Stability against breakup of an exciton on a neutral double donor with hole mass 1 and electron mass 5 in a plane

Five point charges move in a continuous plane, with H = Σ pᵢ²/2mᵢ + Σᵢ<ⱼ qᵢqⱼ/rᵢⱼ and ħ = 1. Particles 1 to 5 have charges +2, −1, −1, −1, +1 and masses ∞, 5, 5, 5, 1. E is the bottom of the spectrum. No exclusion principle is imposed, as if identical particles were bosons or all had different internal states. Labels such as 12 name groups of particles. Is there a bound state, and by how much?

All bounds are rounded outwards (lower ones down, upper ones up), with T rounded up. Percentages come from the printed numbers and, except the first trial function's, are rounded down.

By the HVZ theorem the continuum starts at the lowest breakup into two fragments. A trial energy proves binding only against lower bounds on those. A fragment with no attraction counts as 0, and a pair with attraction −g/r and ν = 1/mᵢ + 1/mⱼ has −2g²/ν. Triples are bounded below by a verified local energy (Barta) or by their pairs, and quadruples by a splitting into triples. Upper bounds come from Gaussians or from their own breakups. Rounded outwards:
12, 13, 14: g = 2, ν = 0.2, energy −40
25, 35, 45: g = 1, ν = 1.2, energy [−1.667, −1.666]
123, 124, 134: [−59.704, −59.498], at least 48% below its pair 12
125, 135, 145: [−40.061, −40.000], not shown to be below its pair 12
235, 245, 345: [−1.980, −1.962], at least 17% below its pair 25
1234: [−67.569, −64.680]
1235, 1245, 1345: [−60.014, −59.498]
2345: [−2.707, −1.962]

The breakups, up to symmetry, are:
fragments | their charges | energy
1234 + 5 | −1, +1 | [−67.569, −64.680]
123 + 45 | 0, 0 | [−61.371, −61.164]
1235 + 4 | +1, −1 | [−60.014, −59.498]
235 + 14 | −1, +1 | [−41.980, −41.962]
125 + 34 | +2, −2 | [−40.061, −40.000]
2345 + 1 | −2, +2 | [−2.707, −1.962]
234 + 15 | −3, +3 | 0
The lowest is 1234 + 5. If the lowest breakup has oppositely charged fragments, their 1/r tail binds them. So it's enough to get below the breakups whose fragments aren't oppositely charged, which lie at or above −61.371 (123 + 45). The fragments 1234 + 5 already do, so the system is bound whatever a trial function gives.

A first trial function is exp(−Σ aᵢⱼrᵢⱼ²), with a₁₂ = a₁₃ = a₁₄ = 66, a₂₅ = a₃₅ = a₄₅ = 0.40 and the rest zero. Its kinetic energy is Σaν ≈ (3 × 66 × 0.2 + 3 × 0.40 × 1.2) ≈ 41.0. Each ⟨1/r⟩ is √(2π/Ω), where Ω is the pair's resistance in a network of conductances aᵢⱼ: Ω₁₂ = Ω₁₃ = Ω₁₄ = 0.01509, Ω₁₅ = 0.8384, Ω₂₃ = Ω₂₄ = Ω₃₄ = 0.03012, Ω₂₅ = Ω₃₅ = Ω₄₅ = 0.8434. The potential energy is −6 × 20.41 + 2 × 2.738 + 3 × 14.44 − 3 × 2.729 ≈ −81.9. The total, about −40.9, is 39% short of −67.569.

Sums of such Gaussians, symmetrized and with every aᵢⱼ locally optimized as a random search adds terms, under a growing cap on their widths, give in ball arithmetic the upper bounds U. Margins are relative, and rounded down.
Gaussians | U | margin below −67.569 | below −64.680 (no proof) | seconds
1 | −55.2 | −18.4% | −14.7% | 0.03
4 | −64.9 | −3.96% | 0.340% | 0.1
12 | −66.1 | −2.18% | 2.19% | 0.6
35 | −66.438 | −1.68% | 2.71% | 1.8
100 | −66.502 | −1.58% | 2.81% | 6.1
300 | −66.509 | −1.57% | 2.82% | 35

The system is bound, as argued above. But U doesn't get below −67.569, so no least binding energy is proved. A separate splitting of H into triples gives E ≥ −71.60, so the binding energy is at most 6.92.

In the last trial state (⟨1/r⟩ is rounded so as to raise the energy, and ⟨r⟩ is uncertified):
pairs | qᵢqⱼ | ⟨1/r⟩ | ⟨r⟩ | ⟨r⟩ of the pair alone
12, 13, 14 | −2 | 28.280 | 0.0837 | 0.0500
15 | +2 | 3.2953 | 0.550 | –
23, 24, 34 | +1 | 13.404 | 0.132 | –
25, 35, 45 | −1 | 3.3795 | 0.555 | 0.600
Its potential energy is thus V ≤ −133.01, and its kinetic energy is found to be T ≤ 108.14/m₂ + 108.14/m₃ + 108.14/m₄ + 1.6295/m₅. For other masses the same state, best dilated, gives E ≤ −V²/(4T). That proves binding if it's below each breakup whose fragments don't have opposite charges, since a 1/r tail binds any that do. For a fragment of three or more, lighter particles keep the lower bound, and ones f times as heavy at worst multiply it by f. For example:
change | T | E ≤ | those breakups ≥ | verdict
m₂ × 0.5 | 88.142 | −50.17 | −61.38 (123 + 45) | undecided
m₂ × 0.9 | 68.917 | −64.17 | −61.38 (123 + 45) | bound
m₂ × 1.1 | 64.548 | −68.52 | −67.35 (123 + 45) | bound
m₂ × 2 | 55.700 | −79.40 | −121.08 (123 + 45) | undecided
m₅ × 0.5 | 68.143 | −64.90 | −60.62 (123 + 45) | bound
m₅ × 0.9 | 66.695 | −66.31 | −61.23 (123 + 45) | bound
m₅ × 1.1 | 66.366 | −66.64 | −61.51 (123 + 45) | bound
m₅ × 2 | 65.699 | −67.32 | −62.57 (123 + 45) | bound
m₂, m₃ and m₄ × 0.5 | 131.40 | −33.65 | −61.14 (123 + 45) | undecided
m₂, m₃ and m₄ × 0.9 | 73.723 | −59.99 | −61.35 (123 + 45) | undecided
m₂, m₃ and m₄ × 1.1 | 60.615 | −72.96 | −67.37 (123 + 45) | bound
m₂, m₃ and m₄ × 2 | 34.072 | −129.81 | −121.23 (123 + 45) | bound